Sharing out the kinetic energy in He₄H₅¹²⁺ as a centred tetrahedron with a larger concentric inverted tetrahedron

Nucleus 1 (charge 1) is at the origin; nuclei 2–5 (charge 2) are 0.48 from the origin along (1,1,1), (1,−1,−1), (−1,1,−1) and (−1,−1,1); nuclei 6–9 (charge 1) are 0.72 from the origin along (−1,−1,−1), (−1,1,1), (1,−1,1) and (1,1,−1). They are held fixed. An electron in ℝ³, at distances r₁, …, r₉ from them, has H = −½Δ − 1/r₁ − 2/r₂ − 2/r₃ − 2/r₄ − 2/r₅ − 1/r₆ − 1/r₇ − 1/r₈ − 1/r₉ in atomic units. How well do fragments of fewer than 9 nuclei bound its ground energy E from below?

Bounds are rounded outwards (lower ones down, upper ones up). Gaps, and the percentages of them closed, come from the printed bounds.

The point group Td makes the sites within {2–5} and {6–9} equivalent. The distances are
site | to 1 | to 2–5 | to 6–9
1 | – | 0.48 (×4) | 0.72 (×4)
2 | 0.48 | 0.784 (×3) | 0.72 (×3), 1.2
6 | 0.72 | 0.72 (×3), 1.2 | 1.18 (×3)

If H is an average of Hamiltonians with charges on fewer sites, E is at least the average of their ground energies, since H's ground state is a trial state for each of these fragments. If each fragment's weight is shared among its images under Td, it's enough to match the total charges 1 on {1}, 8 on {2–5} and 4 on {6–9}. Single atoms do best with charge 13 each and the weights 1/13, 8/13 and 4/13, which gives E ≥ −84.5. For more sites, a search with linear programs picks weights, and charges in steps of 1. Beyond pairs it skips some sets of sites, favouring the most spread out. Pairs are certified in spheroidal coordinates, larger fragments by Birman–Schwinger.

With nearest-neighbour pairs:
−½Δ − 3/r₁ − 8/r₂ (sites 0.48 apart) ≥ −38.37, weight 1/3
−½Δ − 8/r₂ − 6/r₇ (sites 0.72 apart) ≥ −40.45, weight 2/3
The charges add up: (1/3)(3) = 1 on {1}; (1/3)(8) + (2/3)(8) = 8 on {2–5}; (2/3)(6) = 4 on {6–9}. So E ≥ −(1/3)(38.37) − (2/3)(40.45) ≥ −39.76.

With all pairs:
−½Δ − 7/r₁ − 7/r₆ (sites 0.72 apart) ≥ −35.39, weight 1/7
−½Δ − 7/r₂ − 7/r₃ (sites 0.784 apart) ≥ −34.29, weight 5/14
−½Δ − 6/r₂ − 6/r₆ (sites 1.2 apart) ≥ −23.18, weight 1/2
The charges add up: (1/7)(7) = 1 on {1}; (5/14)(14) + (1/2)(6) = 8 on {2–5}; (1/7)(7) + (1/2)(6) = 4 on {6–9}. So E ≥ −(1/7)(35.39) − (5/14)(34.29) − (1/2)(23.18) ≥ −28.90.

With triples:
−½Δ − 4/r₁ − 4/r₆ − 4/r₇ (sites 0.72, 0.72, 1.18 apart) ≥ −20.08, weight 1/4
−½Δ − 4/r₂ − 4/r₃ − 4/r₄ (sites 0.784, 0.784, 0.784 apart) ≥ −20.60, weight 1/4
−½Δ − 5/r₂ − 5/r₃ − 5/r₄ ≥ −27.82, weight 1/3
−½Δ − 4/r₆ − 4/r₇ − 4/r₈ (sites 1.18, 1.18, 1.18 apart) ≥ −15.87, weight 1/6
The charges add up: (1/4)(4) = 1 on {1}; (1/4)(12) + (1/3)(15) = 8 on {2–5}; (1/4)(8) + (1/6)(12) = 4 on {6–9}. So E ≥ −(1/4)(20.08) − (1/4)(20.60) − (1/3)(27.82) − (1/6)(15.87) ≥ −22.09.

With quadruples:
−½Δ − 3/r₁ − 3/r₂ − 4/r₆ − 2/r₇ (sites 0.48, 0.72, 0.72, 1.2, 0.72, 1.18 apart) ≥ −19.22, weight 1/3
−½Δ − 4/r₂ − 3/r₃ − 3/r₄ − 3/r₆ (sites 0.784, 0.784, 1.2, 0.784, 0.72, 0.72 apart) ≥ −20.17, weight 1/2
−½Δ − 4/r₂ − 4/r₃ − 4/r₄ − 3/r₆ ≥ −24.72, weight 1/6
The charges add up: (1/3)(3) = 1 on {1}; (1/3)(3) + (1/2)(10) + (1/6)(12) = 8 on {2–5}; (1/3)(6) + (1/2)(3) + (1/6)(3) = 4 on {6–9}. So E ≥ −(1/3)(19.22) − (1/2)(20.17) − (1/6)(24.72) ≥ −20.62.

All 9 nuclei together, with 19 Sturmian shells each, give −19.0328 ≤ E ≤ −19.0297 in 2.4 s. Gaps are measured from −19.0297.
fragments | site sets tried | lower | gap/(−E) | previous gap closed | added time
atoms | 3 | −84.5 | 344% | – | –
nearest-neighbour pairs | 3 | −39.76 | 109% | 68% | 0.3 s
all pairs | 6 | −28.90 | 52% | 52% | 0.3 s
triples | 9 | −22.09 | 16% | 69% | 11 s
quadruples | 9 | −20.62 | 8.4% | 48% | 18 s

By weight, the chosen pairs are 0.983 apart, against 0.834 over all 36 pairs. Searching again without one pair and its equivalents takes −28.90 to −37.46 for {2,3}, −29.81 for {2,6} and −29.33 for {1,6}. The pair bound lets each fragment choose its own state, with these uncertified moments:
state | ⟨−½Δ⟩ | ⟨1/r⟩ at 1 | ⟨1/r⟩ at 2–5 | ⟨1/r⟩ at 6–9
{1,6}, charges 7, 7 | 21.7 | 4.07 | – | 4.07
{2,3}, charges 7, 7 | 22.0 | – | 4.02 | –
{2,6}, charges 6, 6 | 17.2 | – | 3.37 | 3.37
all 9 | 4.6 | 2.80 | 1.93 | 1.36
On average they pay 19.6 of kinetic energy for 48.5 of attraction, where the real state pays 4.6 for 23.6.